Is there a complete gap above band 2 of a rectangular lattice with plane group p2mg?

An atom in the infinite continuum has H = −∇² + V with

V = −3 sin x sin y − 2 cos 2x cos y.

The coordinates are the phases bᵢ·r of the cell's reciprocal basis, so ∇² = ∂x² + 2∂y², with energies in units of ħ²b₁²/2m. Reciprocal vectors G = (h, j) have integer entries, and |G|² = h² + 2j². Bound Δ = min E₃(k) − max E₂(k), over the whole Brillouin zone of the primitive cell.

Bounds are rounded outwards (lower ones down, upper ones up), and squared distances are rounded up. Percentages and bounds on Δ come from the printed numbers, unless marked “before rounding” or “by slope”.

Term by term V ≥ −(3×1 + 2×1) = −5, and subdividing the cell proves V ≥ v = −3.61. Treated as separate oscillators (uncertified), the wells give Δ ≈ 0.98.

well at (in units of π) | per primitive cell | V | curvatures κ | quanta √(2κ) | lowest level
(1/2, 0.69) | 2 | −3.61 | 6.93, 7.21 | 3.72, 3.80 | 0.15
(0, 0) | 2 | −2.00 | 1.31, 10.7 | 1.62, 4.63 | 1.13

Symmetry and time reversal leave 1/4 of the zone, a quadrilateral with corners Γ = (0, 0), X = (1/2, 0), Y = (0, 1/2) and S = (1/2, 1/2), where |k|² ≤ 3/4. Plane waves up to a cutoff give upper bounds. On the rest H(k) ≥ d(G) = (|G| − |k|max)² − 3.61. If every d exceeds 1.1, subtracting Σ V|G⟩⟨G|V/(d − 1.1) over them (Schur) gives a lower matrix, whose levels below 1.1 are lower bounds at every k. Where a coarse search puts the edges, the two matrices give:

G² up to | waves | least d | E₂ at Γ | E₃ at Γ
4 | 11 | (√6 − 0.866)² − 3.61 ≈ −1.1 | ≤ −0.186, no lower bound | ≤ 0.776, no lower bound
11 | 27 | (√12 − 0.866)² − 3.61 ≈ 3.1 | [−0.556, −0.386] | [0.512, 0.543]
22 | 51 | (√24 − 0.866)² − 3.61 ≈ 12.7 | [−0.4135, −0.4118] | [0.5337, 0.5357]
44 | 101 | (√48 − 0.866)² − 3.61 ≈ 33.1 | [−0.412612, −0.412611] | [0.534703, 0.534704]

With 101 waves, the symmetry points and corners show that Δ ≤ 0.535 + 0.413 = 0.948:

k | levels for V = 0 | lower bands, roughly | E₂ | E₃
Γ | 0, 1 (×2) | −0.82 | [−0.413, −0.412] | [0.534, 0.535]
X | 1/4 (×2), 9/4 (×6) | −0.66 | [−0.662, −0.661] | [0.991, 0.992]
Y | 1/2 (×2), 3/2 (×4) | −0.61 | [−0.581, −0.580] | [0.706, 0.707]
S | 3/4 (×4) | −0.59 | [−0.589, −0.588] | [0.711, 0.712]

In between, use that H(k) − |k|² is affine in k. Cut the domain into six cells and freeze the two lowest states of each centre. Their top Ritz value is at least E₂ and convex in k, so the corners prove E₂ ≤ −0.324:

corners | top Ritz value there
Γ, (0, 1/4), (1/4, 1/4) | −0.324, −0.418, −0.452
Γ, (1/4, 0), (1/4, 1/4) | −0.335, −0.471, −0.443
(0, 1/4), Y, (1/4, 1/4) | −0.428, −0.495, −0.432
(1/4, 0), X, (1/4, 1/4) | −0.483, −0.618, −0.433
(1/4, 1/4), Y, S | −0.434, −0.477, −0.480
(1/4, 1/4), X, S | −0.481, −0.524, −0.416

For E₃, cut the domain afresh, and in each cell add to the lower matrix a large multiple of the projector on the centre's two lowest states. That has rank two, so the least eigenvalue μ is still at most E₃. For any point c, μ − |k − c|² is concave in k, so its least value at the corners bounds the whole cell. With rounded entries this gives E₃ ≥ 0.478:

corners | μ there | c | squared distance to c | least difference
Γ, (0, 1/4), (1/4, 1/4) | 0.520, 0.592, 0.648 | (0.01, 0.05) | 0.006, 0.081, 0.138 | 0.510
Γ, (1/4, 0), (1/4, 1/4) | 0.478, 0.670, 0.674 | Γ | 0, 0.063, 0.188 | 0.478
(0, 1/4), Y, (1/4, 1/4) | 0.598, 0.697, 0.615 | (0.09, 0.28) | 0.010, 0.105, 0.028 | 0.587
(1/4, 0), X, (1/4, 1/4) | 0.676, 0.965, 0.641 | (0.25, 0.16) | 0.052, 0.114, 0.017 | 0.624
(1/4, 1/4), Y, S | 0.656, 0.648, 0.619 | (0.28, 0.46) | 0.090, 0.082, 0.052 | 0.566
(1/4, 1/4), X, S | 0.651, 0.945, 0.585 | (0.42, 0.42) | 0.087, 0.360, 0.020 | 0.564

Conversely, E₂ ≥ −0.412612 at Γ and E₃ ≤ 0.534704 there too, so Δ ≤ 0.947316. The slack is the distance to that, as a share of its size. Now bisect the worst cell repeatedly, each half keeping its parent's bound if that is better. Here the corner values and distances aren't rounded. For comparison, the last column uses only that √(E + 3.61) has slope at most 1 in k, with at least as many cells.

cells | max E₂ ≤ | min E₃ ≥ | Δ ≥ | slack | time | Δ ≥, by slope
2 + 2 | −0.097 | 0.254 | 0.351 | 63% | 20 ms | −2.657
6 + 6 | −0.324 | 0.478 | 0.802 | 15% | 77 ms | −0.935
24 + 24 | −0.41224 | 0.53461 | 0.94685 | 0.049% | 0.3 s | 0.004
100 + 24 | −0.412611 | 0.534619 | 0.947230 | 0.0091% | 0.8 s | 0.561

So 0.947230 ≤ Δ ≤ 0.947316, and the gap is complete. Before rounding, the cutoff's uncertainty in the two levels behind the upper bound makes up 1.2% of this interval. Discarding the cells whose bounds rule them out puts the maximum within 0.0056 of Γ and the minimum within 0.028 of Γ, up to symmetry. The oscillator estimate is about 1.0 times the gap.

The same proof at other depths gives:

V scaled by | max E₂ | min E₃ | Δ
0.25 | [0.851, 0.852] | [0.887, 0.889] | [0.035, 0.038]
0.5 | [0.496, 0.499] | [0.873, 0.874] | [0.374, 0.378]
0.75 | [0.064, 0.065] | [0.725, 0.726] | [0.660, 0.662]
1 | [−0.412612, −0.412611] | [0.534619, 0.534704] | [0.947230, 0.947316]